The fourth heavy-hole miniband of a Ge/SiGe superlattice with six layers in 15.2 nm

At zero in-plane momentum, a heavy hole's envelope u(z) has H = −(d/dz) p (d/dz) + V, with p = (38.1/m) meV nm² for a relative mass m. These model layers repeat without end:

layer | material | d (nm) | V (meV) | m
1 | Si0.3Ge0.7 | 1.2 | 210 | 0.22
2 | Ge | 4 | 0 | 0.2
3 | Si0.3Ge0.7 | 0.5 | 210 | 0.22
4 | Ge | 5 | 0 | 0.2
5 | Si0.3Ge0.7 | 1 | 210 | 0.22
6 | Ge | 3.5 | 0 | 0.2

Enclose miniband 4 for all Bloch vectors, in meV.

All bounds are rounded outwards (lower ones down, upper ones up). Widths, gaps and percentages come from the printed bounds.

A free (Neumann) cut lets u jump, so it can only lower the levels. A hard (Dirichlet) one forces u = 0, and can only raise them. Neither leaves any dependence on the Bloch vector. Cutting all six interfaces leaves boxes with levels V + p(jπ/d)², from j = 0 if free and j = 1 if hard. Here p ≈ 173.18, 190.50, 173.18, 190.50, 173.18, 190.50 and pπ²/d² ≈ 1187.0, 117.51, 6836.9, 75.206, 1709.2, 153.48. Rounded outwards, the free levels start 0, 0, 0, 75, 117 and the hard ones 76, 118, 154, 301, 471.

Cutting through the middles of layers 1, 3 and 5 leaves three wells.

between layers | lowest free levels ≥ | lowest hard levels ≤
1 and 3 | 26.7, 143.2 | 80.1, 320.5
3 and 5 | 19.7, 102.9, 279.2 | 56.6, 226.2, 509.4
5 and 1 | 38.3, 174.5 | 89.8, 359.4

Sorted, these put miniband 4 in [102.9, 226.2] and miniband 5 above 143.2, which doesn't separate them.

Each level is certified by a count. A layer's solution with end values u and w gives ⟨H − E⟩ = a(u² + w²) − 2buw, where q = √(|E − V|/p), a = pq cot qd and b = pq/sin qd (hyperbolic if E < V). Adding these forms gives an exact Schur complement, a cyclic matrix in which neighbouring interfaces couple by −b (the last by +b if u is antiperiodic). So the levels below E number Σ ⌊qd/π⌋, over layers with E > V, plus that matrix's negative pivots (Wittrick–Williams).

By Floquet theory the bottom of miniband 4 is the fourth antiperiodic level. At E = 129.9, with p and q unrounded in the later columns:

layer | E − V | q | qd | a | b
1 | −80.1 | 0.6801 | 0.816 | 175.02 | 129.46
2 | 129.9 | 0.8258 | 3.303 | 965.73 | −978.46
3 | −80.1 | 0.6801 | 0.340 | 359.61 | 339.78
4 | 129.9 | 0.8258 | 4.129 | 103.87 | −188.50
5 | −80.1 | 0.6801 | 0.680 | 199.09 | 160.52
6 | 129.9 | 0.8258 | 2.890 | −612.46 | 632.34

From the interface before layer 1, the diagonal is −437.44, 1140.75, 1325.34, 463.48, 302.96, −413.37 and the corner entry 632.34. These rounded entries have pivots −437, 1179, 513, 239, 154, 0.37, of the same signs as the exact ones, so the count is 2 + 1 = 3 and the bottom is above 129.9.

The top of miniband 4 is the fourth periodic level. At E = 149.4:

layer | E − V | q | qd | a | b
1 | −60.6 | 0.5915 | 0.710 | 167.78 | 132.87
2 | 149.4 | 0.8856 | 3.542 | 398.21 | −432.47
3 | −60.6 | 0.5915 | 0.296 | 356.41 | 341.36
4 | 149.4 | 0.8856 | 4.428 | 49.33 | −175.77
5 | −60.6 | 0.5915 | 0.592 | 192.93 | 163.48
6 | 149.4 | 0.8856 | 3.100 | −4008.40 | 4011.94

From the interface before layer 1, the diagonal is −3840.62, 565.99, 754.62, 405.74, 242.26, −3815.47 and the corner entry −4011.94. These rounded entries have pivots −3841, 571, 427, 133, 9.5, −22.8, of the same signs as the exact ones, so the count is 2 + 2 = 4 and the top is below 149.4.

Bisecting on the same count gives the levels for each choice of cut:

cut at | bottom ≥ | top ≤ | excess over the last row's width | time
every interface | 75 | 301 | 1064% | –
every barrier | 102.9 | 226.2 | 535% | 0.6 s
middle of layer 1 only | 128.9 | 150.1 | 9.2% | 92 ms on average
middle of layer 2 only | 75 | 180 | 441% | –
middle of layer 3 only | 122.3 | 175.1 | 172% | –
middle of layer 4 only | 75.8 | 151.5 | 290% | –
middle of layer 5 only | 123.6 | 156.8 | 71% | –
middle of layer 6 only | 75 | 188 | 482% | –
no cut | 129.91 | 149.32 | – | 81 ms

The free cut in layer 3 loses about 7.6 at the bottom. Adding γu² just after it and subtracting γu² just before it changes nothing in the uncut crystal, but makes the bound 127.69 at γ = 30, 129.91 at γ = 60 and 120.21 at γ = 120 meV nm. These γ are chosen from the uncut crystal's edge state, as about half, once and twice its p(du/dz)/u ≈ 59.6 there.

With no cut, the bottom is also at most 129.92 and the top at least 149.31, so the width lies in [19.39, 19.41]. Miniband 3 ends in [75.76, 75.77], so the gap below lies in [54.14, 54.16]. Miniband 5 starts in [188.21, 188.22], so the gap above lies in [38.89, 38.91].